A four-state model of the dipole moment μ_z of cyclopropenone, bounded by hand

Cyclopropenone, C₃H₂O, is the planar ring C(O)–CH–CH, numbered 1 to 3 in that order, with O4 on C1. The ring atoms lie on a circle in the yz plane, with z pointing from its centre to C1 and numbers increasing from +z towards +y, and outside bonds are radial. Its bonds, and their symmetric copies, are C1–C2 = 1.44, C2–C3 = 1.35, C1–O4 = 1.20 and C–H = 1.09 Å. Take the Coulomb Hamiltonian Ĥ of 4 π electrons (24 more are frozen) in 4 orbitals: π₁² π₂² of Hartree–Fock (RHF) in cc-pVDZ, and the 2 virtual π combinations closest to the STO-3G space. A is the dipole moment μ_z, Σqz over all charges q, about the centre of nuclear charge (in D).

Keep only the RHF determinant Φ and the normalized parts π₁² → π₄² of ĤΦ, π₂ → π₄ of AΦ and π₂² → π₃² of ĤΦ. In that order, rounding defines a finite model. With rows separated by semicolons, the energy above Φ's, in 0.01 Eh, is
H = [0, 10, 0, 8; 10, 110, 5, 0; 0, 5, 49, 7; 8, 0, 7, 92],
and A = −4.537 + 0.1B, with
B = [0, 0, 48, 0; 0, −1, 0, 0; 48, 0, −17, 0; 0, 0, 0, 97].
Enclose ⟨B⟩ in the lowest eigenvector ψ of H, whose eigenvalue is E₀. Bounds are rounded outwards.

The bounds on s² and 2sΔ, and the second proof's energy U, are rounded up before they are used. Widths and the percentage come from the printed numbers.

Without its first row and column, H has Gershgorin discs that start at 110 − 5 = 105, 49 − 5 − 7 = 37 and 92 − 7 = 85. By interlacing, its second eigenvalue is at least β = 37. The discs of B give −65 ≤ B ≤ 97. A trial vector with mean energy U and variance σ² is within an angle of ψ whose sine s obeys s² ≤ σ²/(σ² + (β − U)²). If B has mean b and variance Δ² in it, splitting ψ along and across it gives b − 2sΔ − s²(b + 65) ≤ ⟨B⟩ ≤ b + 2sΔ + s²(97 − b).

Φ itself has U = b = 0, σ² = 10² + 8² = 164 and Δ² = 48² = 2304. So s² ≤ 164/(164 + 37²) ≈ 0.107, 2sΔ ≤ 31.5, and ⟨B⟩ lies in [−39, 42].

First-order perturbation theory gives (1, −10/110, 0/49, −8/92), and 20 times that rounds to v = (20, −2, 0, −2). Then v·v = 408, Hv = (−36, −20, −24, −24) and Bv = (0, 2, 960, −194), so U = −632/408 ≈ −1.54902, σ² = 2848/408 − U² ≈ 4.5809, b = 384/408 ≈ 0.941 and Δ² = 959240/408 − b² ≈ 2350. So s² ≤ 4.5809/(4.5809 + 38.549²) ≈ 0.00308, 2sΔ ≤ 5.39, and ⟨B⟩ lies in [−5, 7].

Correcting each entry but the first by its residual over H_ii − U gives (20, −2 + 23.1/111.5, 24/50.5, −2 + 27.1/93.5), and 5 times that rounds to v = (100, −9, 2, −9). Then v·v = 10166, Hv = (−162, 20, −10, −14) and Bv = (96, 9, 4766, −873), so U = −16274/10166 ≈ −1.6008263, σ² = 26940/10166 − U² ≈ 0.087365, b = 26908/10166 ≈ 2.647 and Δ² = 23486182/10166 − b² ≈ 2303. So s² ≤ 0.087365/(0.087365 + 38.601²) ≈ 5.87×10⁻⁵, 2sΔ ≤ 0.736, and ⟨B⟩ lies in [1.9, 3.4].

A second proof needs no gap. If H + λB − L is positive, its mean in ψ gives λ⟨B⟩ ≥ L − E₀ ≥ L − U, with U = −1.60082 from the last v. Each L is just under the lowest eigenvalue of H + λB, found numerically, at the best of 12 round λ of each sign. For λ = 0.005 and L = −1.58947 that matrix is [1.58947, 10, 0.24, 8; 10, 111.58447, 5, 0; 0.24, 5, 50.50447, 7; 8, 0, 7, 94.07447]. Eliminating from the last row up, exactly but shown rounded, leaves [0.909158, 10, −0.355273; 10, 111.58447, 5; −0.355273, 5, 49.983606], then [0.906633, 10.035539; 10.035539, 111.084306], and finally 0.906633 − 10.035539²/111.084306 ≈ 6×10⁻⁶. All pivots are positive, so ⟨B⟩ ≥ (−1.58947 + 1.60082)/0.005 = 2.27.

For λ = −0.005 and L = −1.61637 that matrix is [1.61637, 10, −0.24, 8; 10, 111.62137, 5, 0; −0.24, 5, 50.70137, 7; 8, 0, 7, 93.13137]. Eliminating from the last row up, exactly but shown rounded, leaves [0.929169, 10, −0.841301; 10, 111.62137, 5; −0.841301, 5, 50.175231], then [0.915062, 10.083836; 10.083836, 111.123116], and finally 0.915062 − 10.083836²/111.123116 ≈ 7×10⁻⁶. All pivots are positive, so ⟨B⟩ ≤ (−1.61637 + 1.60082)/(−0.005) = 3.11.

The second proof's interval is 1.8 times narrower than the first proof's best. Together they put ⟨B⟩ in [2.27, 3.11], and this model's ⟨A⟩ in [−4.31, −4.226] D. Diagonalization (uncertified) gives E₀ = −1.60175, a second eigenvalue of 47.6 against β = 37, and ⟨B⟩ = 2.690, of whose size the width is 31%. With all ¹A₁ states of these orbitals, ⟨A⟩ would be −3.93; the bounds cover neither the truncation nor the rounding.